Bounding an observable with 2-RDM conditions: one C–C σ bond and two C–H σ bonds of ethanethiol with its C1–H6 bond stretched to 2.15 Å

Ethanethiol (C₂H₆S, SMILES CCS, with its heavy atoms numbered from the left), with its C1–H6 bond stretched from 1.09 to 2.15 Å. Bond lengths in Å: C1–C2 1.52; C1–H5 1.09. We keep 6 electrons in 6 atom-centred combinations of RHF/cc-pVDZ orbitals, and freeze the other 28. They are 1 = sp(C1→C2), 2 = sp(C2→C1), 3 = sp(C1→H5), 4 = s(H5), 5 = sp(C1→H6), 6 = s(H6).

H = Σ h_pq E_pq + ½ Σ (pq|rs)(E_pq E_rs − δ_qr E_ps), where E_pq = a_p†a_q + b_p†b_q, and a and b annihilate up and down electrons. Our bounds are for this finite model, defined by these rounded integrals, with h_pq = h_qp, (pq|rs) = (qp|rs) = (rs|pq) and all others zero. Repulsion integrals under 5 were replaced by their mean field. All energies are in millihartree.
h11 = −2680, h22 = −2125, h33 = −2703, h44 = −2045, h55 = −2484, h66 = −1626, h12 = −470, h13 = −131, h14 = −74, h15 = −42, h23 = −65, h24 = −39, h25 = −2, h26 = −7, h34 = −406, h35 = −46, h45 = −3, h46 = −12, h56 = −22
(11|11) = 800, (11|22) = 498, (11|33) = 637, (11|44) = 372, (11|55) = 580, (11|66) = 239, (22|22) = 801, (22|33) = 367, (22|44) = 262, (22|55) = 355, (22|66) = 192, (33|33) = 814, (33|44) = 502, (33|55) = 588, (33|66) = 241, (44|44) = 802, (44|55) = 360, (44|66) = 191, (55|55) = 617, (55|66) = 291, (66|66) = 614
(12|12) = 15, (13|13) = 61, (14|14) = 6, (15|15) = 56, (23|23) = 5, (34|34) = 16, (35|35) = 59, (45|45) = 7, (56|56) = 8
(11|12) = 25, (11|13) = 24, (11|14) = 23, (11|15) = 7, (11|34) = −21, (11|35) = −23, (11|45) = 13, (11|56) = −29, (22|12) = 20, (22|13) = 20, (22|14) = 14, (22|23) = −23, (22|24) = −7, (22|25) = −21, (22|26) = −6, (22|34) = −5, (22|35) = −19, (22|45) = 5, (22|56) = −12, (33|12) = −6, (33|13) = 28, (33|14) = 7, (33|15) = −22, (33|23) = 18, (33|25) = 11, (33|34) = 7, (33|35) = 7, (33|56) = −29, (44|13) = 23, (44|14) = −20, (44|15) = −19, (44|23) = 12, (44|34) = 29, (44|45) = −28, (44|46) = −9, (44|56) = −9, (55|14) = 16, (55|15) = 22, (55|23) = 11, (55|25) = 11, (55|34) = −13, (55|35) = 23, (55|45) = 12, (55|56) = −19, (66|13) = −7, (66|15) = 16, (66|25) = 7, (66|35) = 18, (66|45) = 9, (66|56) = −10
(12|13) = 5, (13|14) = −6, (13|15) = −9, (13|34) = 6, (13|35) = −9, (13|45) = −5, (14|15) = 6, (15|16) = −6, (15|34) = −5, (15|35) = 16, (15|45) = 6, (23|35) = 5, (25|35) = 5, (35|36) = −6

We want two-sided bounds on A = E41, the bond order between sp(C1→C2) and s(H5), in the lowest singlet. Which conditions matter for it? The variational 2-RDM (two-electron reduced density matrix) lower bound, or bootstrap, is a semidefinite program. Its unknowns are the one- and two-body moments (expectation values), and it minimizes ⟨H⟩ under conditions that the true state meets. The moments that it finds, the minimizer, need not be those of any state. They can be taken real, and averaged over spin rotations. We start with the sum rules ⟨N⟩ = 6, ⟨E_pq N⟩ = 6⟨E_pq⟩ and ⟨S²⟩ = 0, and with ⟨O†O⟩ ≥ 0 for every O that removes two electrons (the P condition), adds two (Q) or moves one (G). To bound A, we minimize ⟨A⟩ or ⟨−A⟩ instead, with the ceiling ⟨H⟩ ≤ −9655.79, which is just above the energy of the trial state. At each step we try further conditions, going on to larger ones, up to a limit, if none gains much. We shortlist them by their results, and from that list keep the cheapest that narrows the range at least half as much as the best. Tables also give the gain in the energy bound.

For orbital 1, say, α1 = a1†a1, β1 = b1†b1, α1′ = 1 − α1, n1 = E11, m1 = 2 − n1, q1 = n1 − 1, S1 is its spin, and s1 projects on single occupation. A configuration lists the number of electrons in each orbital. We compare with a trial state, here the lowest singlet eigenvector, at −9655.795. Its main configurations, with their weights rounded down, are 111111 26.1%, 112011 11.5%, 021111 9.4%, 201111 9.2%, 110211 7.0%, 111102 4.8%. Numbers are computed in floating point unless they are called proved. Proved bounds are rounded outwards. Unproved energies and gains can be off by 1 in their last digit, as we round them so that they add up. Working uses the printed numbers, an expectation value given without working uses the unrounded moments, and a 0 may be a small number rounded.

The trial state has ⟨A⟩ = −0.0023. Adding λA to H, made Hermitian, would change its energy by λ⟨A⟩ − ½χλ² to second order, with χ = 0.52 per hartree. So actual states with a small extra energy g can shift ⟨A⟩ by about √(2χg). P, Q and G bound the energy by −9661.019, which is g = 5.229 below the ceiling, and that suggests a range of ±0.0737. Diagonalizing H + λA for all λ shows that actual singlet states within that g shift it by −0.0737 and +0.0737 at most.

Step 1. The range is −0.0765 to 0.0714, a width of 0.1479. We always look at the end that is further from the trial state's value. Here that is the lower end, the minimizer of ⟨A⟩. We show a few of the moments, rounded, in units of 10⁻⁴. We mostly pick ones that differ a lot from the trial state's, or that A or a test below depends on.
moment | meaning | trial state | minimizer
S3·S5 | spin correlation of sp(C1→H5) and sp(C1→H6) | 174 | 289
S3·S6 | spin correlation of sp(C1→H5) and s(H6) | −188 | −295
S4·S6 | spin correlation of s(H5) and s(H6) | 160 | 260
S5·S6 | spin correlation of sp(C1→H6) and s(H6) | −5754 | −5789
E32 | an electron from sp(C2→C1) to sp(C1→H5) | 27 | 728
E41 | an electron from sp(C1→C2) to s(H5) | −23 | −765
E51 | an electron from sp(C1→C2) to sp(C1→H6) | 557 | 609
Against the trial state, the minimizer changes the terms of H that move no electrons by −6.75. Among the others, it saves most on moving an electron from sp(C2→C1) to sp(C1→H5) (−7.08).

In the first two steps we search separately for broken equations ⟨[H, E_pq]⟩ = 0, and may reserve a numbered test for one of them, even if other kinds of test promise more. To find the other numbered tests, we scan thousands of simple inequalities at the minimizer, and pick a few that it breaks, favouring short ones with a large estimated gain.

(1) An eigenstate's energy doesn't change to first order when sp(C1→H5) is rotated into sp(C1→C2), so ⟨[H, E13]⟩ = 0. We write out the commutator's largest terms, with the moments as plain numbers, and add the others last.
⟨[H, E13]⟩ = ⟨438 E41 − 425 E32 + 24 E21 − 28 s3 + 24 s1 − 14 E43 + 23 E21n2 + …⟩ = 438(−0.0765) − 425(0.0728) + 24(0.9757) − 28(0.5856) + 24(0.5858) − 14(0.968) + 23(0.4836) + (−22.78) ≈ −68.58, which is impossible.

Erdahl's T2 condition is ⟨O†O + OO†⟩ ≥ 0 for any sum O of products of a creator followed by two annihilators. The three-body terms cancel.
(2) This tests the spins and occupations of sp(C1→H5), sp(C1→H6) and s(H6) with the T2 operators u = b5†a5a6, v = b2†a2a6 and w = b3†a3a6, writing (u,v) for ⟨u†v + vu†⟩.
(u,u) = ⟨α5β5′α6 + α5′β5α6′⟩ = ⟨β5 − α5β5 + α5α6 − β5α6⟩ = 4596 − 736 + 9 − 3868 = 1
(v,v) = ⟨α2β2′α6 + α2′β2α6′⟩ = ⟨β2 − α2β2 + α2α6 − β2α6⟩ = 4966 − 2024 + 2694 − 2551 = 3085
(w,w) = ⟨α3β3′α6 + α3′β3α6′⟩ = ⟨β3 − α3β3 + α3α6 − β3α6⟩ = 5543 − 2615 + 2933 − 3129 = 2732
(u,v) = ⟨−a2†b5†b2a5⟩ = −166
(u,w) = ⟨−a3†b5†b3a5⟩ = 193
(v,w) = ⟨−a2†b3†b2a3⟩ = −80
For O = 18u + v − w, (O,O) = 324(1) + 3085 + 2732 + 36(−166) − 36(193) − 2(−80) = −6623, which is impossible. The trial state gives 2568.

T1 is like T2, but for products of three annihilators. T2′ extends T2 by letting each of its two squares add its own single annihilators, on any of the same orbitals, to O. Braces limit O to some orbitals. Three sets in braces give the orbitals for each of O's three factors. Doublet or quartet limits O to that spin. We can ask that a few orbitals have a positive reduced density matrix, with only the electron numbers and spins that the other orbitals can complete. Its higher moments are new unknowns, shared with any other condition on those orbitals. The Brillouin conditions are ⟨[H, E_pq]⟩ = 0, which holds in any eigenstate.
A condition's cost is its number of Lagrange multipliers: one for an equation or inequality, and r(r + 1)/2 for each spin block with r rows, which makes 2034 for P, Q and G.
To search for good orbitals for a type of condition, we estimate the gains of many choices for the end that we look at, solve with up to three of the most promising, and list the best for that end. Other candidates may just take the orbitals of a numbered test. In all we solve with 14 conditions, and list 7.
condition | cost | energy gain | least ⟨A⟩ | greatest ⟨A⟩ | width
(1) alone | 1 | 0.000 | −0.0196 | 0.0162 | 0.0358
(2) with any coefficients | 6 | 0.414 | −0.0734 | 0.0686 | 0.1420
Brillouin conditions | 15 | 0.000 | −0.0162 | 0.0127 | 0.0289
T1 on {3,4,5} | 37 | 0.420 | −0.0754 | 0.0709 | 0.1463
quartet T2 on {3,5}†{3,5,6}{4,5,6} | 78 | 0.755 | −0.0733 | 0.0690 | 0.1423
density matrix of {3,4,5} | 105 | 0.789 | −0.0729 | 0.0705 | 0.1434
T2′ on {3,4,5}†{6}{5,6} | 159 | 0.307 | −0.0744 | 0.0699 | 0.1443
The Brillouin conditions close 0% of the energy gap, but 80% of the range. We keep (1) alone.

Step 2. We look at the upper end, the minimizer of ⟨−A⟩.
moment | meaning | trial state | minimizer
q1 | excess electrons in sp(C1→C2) | 26 | −159
q2 | excess electrons in sp(C2→C1) | −2 | 156
E41 | an electron from sp(C1→C2) to s(H5) | −23 | 162
E42 | an electron from sp(C2→C1) to s(H5) | 33 | 237
E53E63 | electrons from sp(C1→H5) to sp(C1→H6) and from sp(C1→H5) to s(H6) | 61 | 232

(3) An eigenstate's energy doesn't change to first order when s(H5) is rotated into sp(C1→C2), so ⟨[H, E14]⟩ = 0.
⟨[H, E14]⟩ = ⟨−66 E43 + 39 E21 − 21.5 + 23 s1 + 20 s4 − 28 E43m3 − 431 E42 + …⟩ = −66(0.9608) + 39(0.973) − 21.5 + 23(0.5967) + 20(0.5851) − 28(0.396) − 431(0.0237) + 19.82 ≈ −23.02, which is impossible.

(4) This tests the amplitude for moving two electrons from sp(C1→H5) to sp(C1→H6) and s(H6) with the T1 operators u = a5a6b6, v = a3b3a6 and w = a4a5b5.
(u,u) = ⟨α5α6β6 + α5′α6′β6′⟩ = ⟨1 − α5 − α6 − β6 + α5α6 + α5β6 + α6β6⟩ = 1
(v,v) = ⟨α3β3α6 + α3′β3′α6′⟩ = ⟨1 − α3 − β3 − α6 + α3β3 + α3α6 + β3α6⟩ = 2261
(w,w) = ⟨α4α5β5 + α4′α5′β5′⟩ = ⟨1 − α4 − α5 − β5 + α4α5 + α4β5 + α5β5⟩ = 1307
(u,v) = ⟨−a5†b6†b3a3⟩ = −116
(u,w) = ⟨−a6†b6†b5a4⟩ = 48
(v,w) = 0
For O = 20u + v − w, (O,O) = 400(1) + 2261 + 1307 + 40(−116) − 40(48) − 2(0) = −2592, which is impossible. The trial state gives 3712.

A triangle inequality says that the probabilities of an occupation pattern on three spin orbitals and of its opposite have a nonnegative sum.
We solve with 13 conditions, and list 8.
condition | cost | energy gain | least ⟨A⟩ | greatest ⟨A⟩ | width
(4) alone | 1 | 0.002 | −0.0196 | 0.0160 | 0.0356
(3) alone | 1 | 0.000 | −0.0187 | 0.0153 | 0.0340
(4) with any coefficients | 6 | 0.017 | −0.0196 | 0.0159 | 0.0355
Brillouin conditions | 15 | 0.000 | −0.0162 | 0.0127 | 0.0289
T2 on {1,2,4}†{6}{5,6} | 51 | 0.175 | −0.0193 | 0.0157 | 0.0350
T1 on {3,5}{3,4,6}{4,5,6} | 181 | 1.112 | −0.0184 | 0.0146 | 0.0330
T1 on {3,4,5,6} | 220 | 1.143 | −0.0183 | 0.0146 | 0.0329
all triangle inequalities | 440 | 0.004 | −0.0196 | 0.0162 | 0.0358
We keep the Brillouin conditions.

Step 3. We look at the upper end, the minimizer of ⟨−A⟩.
moment | meaning | trial state | minimizer
s6 | s(H6) singly occupied | 7756 | 7780
S2·S6 | spin correlation of sp(C2→C1) and s(H6) | 151 | 288
S3·S5 | spin correlation of sp(C1→H5) and sp(C1→H6) | 174 | 314
S3·S6 | spin correlation of sp(C1→H5) and s(H6) | −188 | −325
E41 | an electron from sp(C1→C2) to s(H5) | −23 | 127

(5) This tests the amplitude for moving two electrons from sp(C1→C2) and sp(C2→C1) to sp(C1→H5) and s(H5) with the T2 operators u = b6†a3a4, v = b6†a1a2 and w = b4†a3a5.
(u,u) = ⟨α3α4β6′ + α3′α4′β6⟩ = ⟨β6 + α3α4 − α3β6 − α4β6⟩ = 11
(v,v) = ⟨α1α2β6′ + α1′α2′β6⟩ = ⟨β6 + α1α2 − α1β6 − α2β6⟩ = 15
(w,w) = ⟨α3β4′α5 + α3′β4α5′⟩ = ⟨β4 − α3β4 + α3α5 − β4α5⟩ = 1887
(u,v) = ⟨a3†a4†a2a1⟩ = −13
(u,w) = ⟨−a5†b6†b4a4⟩ = −111
(v,w) = 0
For O = 19u + 13v + w, (O,O) = 361(11) + 169(15) + 1887 + 494(−13) + 38(−111) + 26(0) = −2247, which is impossible. The trial state gives 3336.

(6) This tests the amplitude for moving two electrons from s(H5) to sp(C1→H6) and s(H6) with the T1 operators u = a5a6b6, v = a2a5b5 and w = a4b4a6.
(u,u) = ⟨α5α6β6 + α5′α6′β6′⟩ = ⟨1 − α5 − α6 − β6 + α5α6 + α5β6 + α6β6⟩ = 2
(v,v) = ⟨α2α5β5 + α2′α5′β5′⟩ = ⟨1 − α2 − α5 − β5 + α2α5 + α2β5 + α5β5⟩ = 1242
(w,w) = ⟨α4β4α6 + α4′β4′α6′⟩ = ⟨1 − α4 − β4 − α6 + α4β4 + α4α6 + β4α6⟩ = 1886
(u,v) = ⟨−a6†b6†b5a2⟩ = 55
(u,w) = ⟨−a5†b6†b4a4⟩ = −111
(v,w) = 0
For O = 20u − v + w, (O,O) = 400(2) + 1242 + 1886 − 40(55) + 40(−111) − 2(0) = −2712, which is impossible. The trial state gives 2704.

We solve with 21 conditions, and list 10.
condition | cost | energy gain | least ⟨A⟩ | greatest ⟨A⟩ | width
(6) alone | 1 | 0.020 | −0.0161 | 0.0126 | 0.0287
(5) alone | 1 | 0.014 | −0.0162 | 0.0126 | 0.0288
(5) with any coefficients | 6 | 0.040 | −0.0161 | 0.0126 | 0.0287
T2 on {1,2,4}†{5,6}{5,6} | 84 | 0.239 | −0.0157 | 0.0122 | 0.0279
density matrix of {3,5,6} | 105 | 0.353 | −0.0159 | 0.0122 | 0.0281
T1 on {1,2,5,6} | 220 | 1.001 | −0.0148 | 0.0115 | 0.0263
density matrices of {1,2,5}, {1,2,6}, {3,4,5} and {3,5,6} | 420 | 1.524 | −0.0149 | 0.0116 | 0.0265
quartet T2 on {1,3,4,5}†{3,5,6}{2,4,5,6} | 666 | 1.575 | −0.0140 | 0.0111 | 0.0251
T2 on {3,4,5,6}†{4,5,6}{4,5,6} | 744 | 0.545 | −0.0156 | 0.0119 | 0.0275
T1 on {1,2,3,4,5} | 875 | 2.897 | −0.0105 | 0.0076 | 0.0181
We keep T1 on {1,2,3,4,5}.

Step 4. We look at the upper end, the minimizer of ⟨−A⟩.
moment | meaning | trial state | minimizer
S1·S6 | spin correlation of sp(C1→C2) and s(H6) | −187 | −275
S2·S5 | spin correlation of sp(C2→C1) and sp(C1→H6) | −181 | −271
S2·S6 | spin correlation of sp(C2→C1) and s(H6) | 151 | 241
E32 | an electron from sp(C2→C1) to sp(C1→H5) | 27 | 87
E41 | an electron from sp(C1→C2) to s(H5) | −23 | 76

The stability condition is ⟨[O†, [H, O]]⟩ ≥ 0 for every combination O of the E_pq, which keeps N and S and so can't lower the energy.
We solve with 23 conditions, and list 10. From a long list like this one we also drop some at random, but never the best of all for that end.
condition | cost | energy gain | least ⟨A⟩ | greatest ⟨A⟩ | width
T1 on {3,5,6} | 37 | 0.006 | −0.0105 | 0.0076 | 0.0181
T1 on {1,6}{1,2,6}{2,5,6} | 146 | 0.195 | −0.0102 | 0.0074 | 0.0176
quartet T1 | 210 | 0.041 | −0.0105 | 0.0075 | 0.0180
density matrices of {1,2,3}, {3,4,5}, {3,4,6} and {3,5,6} | 420 | 0.228 | −0.0104 | 0.0074 | 0.0178
T2 on {3,4,6} | 423 | 0.027 | −0.0105 | 0.0076 | 0.0181
stability condition | 666 | 0.000 | −0.0105 | 0.0076 | 0.0181
T1 on {2,3,4,5,6} | 875 | 0.443 | −0.0098 | 0.0066 | 0.0164
quartet T2 on {2,3,4,6}†{1,3,4,5,6}{2,3,4,5,6} | 1830 | 0.816 | −0.0088 | 0.0055 | 0.0143
all of T1 | 2695 | 1.400 | −0.0072 | 0.0032 | 0.0104
T2′ on {1,3,5,6} | 2928 | 0.653 | −0.0092 | 0.0061 | 0.0153
We keep all of T1.

Step 5. We look at the upper end, the minimizer of ⟨−A⟩.
moment | meaning | trial state | minimizer
S1·S4 | spin correlation of sp(C1→C2) and s(H5) | −92 | −120
S2·S3 | spin correlation of sp(C2→C1) and sp(C1→H5) | −91 | −120
S2·S4 | spin correlation of sp(C2→C1) and s(H5) | 88 | 113
E32 | an electron from sp(C2→C1) to sp(C1→H5) | 27 | 60
E41 | an electron from sp(C1→C2) to s(H5) | −23 | 32

We solve with 15 conditions, and list 9.
condition | cost | energy gain | least ⟨A⟩ | greatest ⟨A⟩ | width
density matrices of {1,2,3} and {1,2,4} | 210 | 0.000 | −0.0072 | 0.0032 | 0.0104
stability condition | 666 | 0.000 | −0.0072 | 0.0032 | 0.0104
density matrix of {1,3,5,6} | 860 | 0.273 | −0.0065 | 0.0023 | 0.0088
T1 on {1,2,3,4,6} | 875 | 0.000 | −0.0072 | 0.0032 | 0.0104
density matrices of {1,3,5,6} and {1,4,5,6} | 1720 | 0.283 | −0.0065 | 0.0022 | 0.0087
T2′ on {1,3,5,6}†{5,6}{1,3,5,6} | 1806 | 0.106 | −0.0070 | 0.0029 | 0.0099
T2 on {1,2,3,4,5,6}†{3,5,6}{3,4,5,6} | 4761 | 0.013 | −0.0072 | 0.0032 | 0.0104
T2′ on {1,3,5,6}†{4,5,6}{2,3,5,6} | 4944 | 0.199 | −0.0067 | 0.0026 | 0.0093
T2′ on {1,4,5,6}†{2,3,5,6}{1,3,4,5,6} | 10912 | 0.601 | −0.0052 | 0.0009 | 0.0061
We keep T2′ on {1,4,5,6}†{2,3,5,6}{1,3,4,5,6}.

For comparison, we add whole conditions to P, Q and G in place of ours.
condition | cost | energy gap | width | width with the Brillouin conditions too
all of T1 | 2695 | 0.927 | 0.0623 | 0.0104
all of T2′ | 30201 | 0.078 | 0.0185 | 0.0029

For the conditions that we kept, the Lagrange multipliers write A and −A as constants plus terms with nonnegative expectation values (sum-of-squares certificates, too long to print). Rounding them and the trial state, checking in exact arithmetic and rounding the result outwards proves −0.0052 ≤ ⟨A⟩ ≤ 0.0010.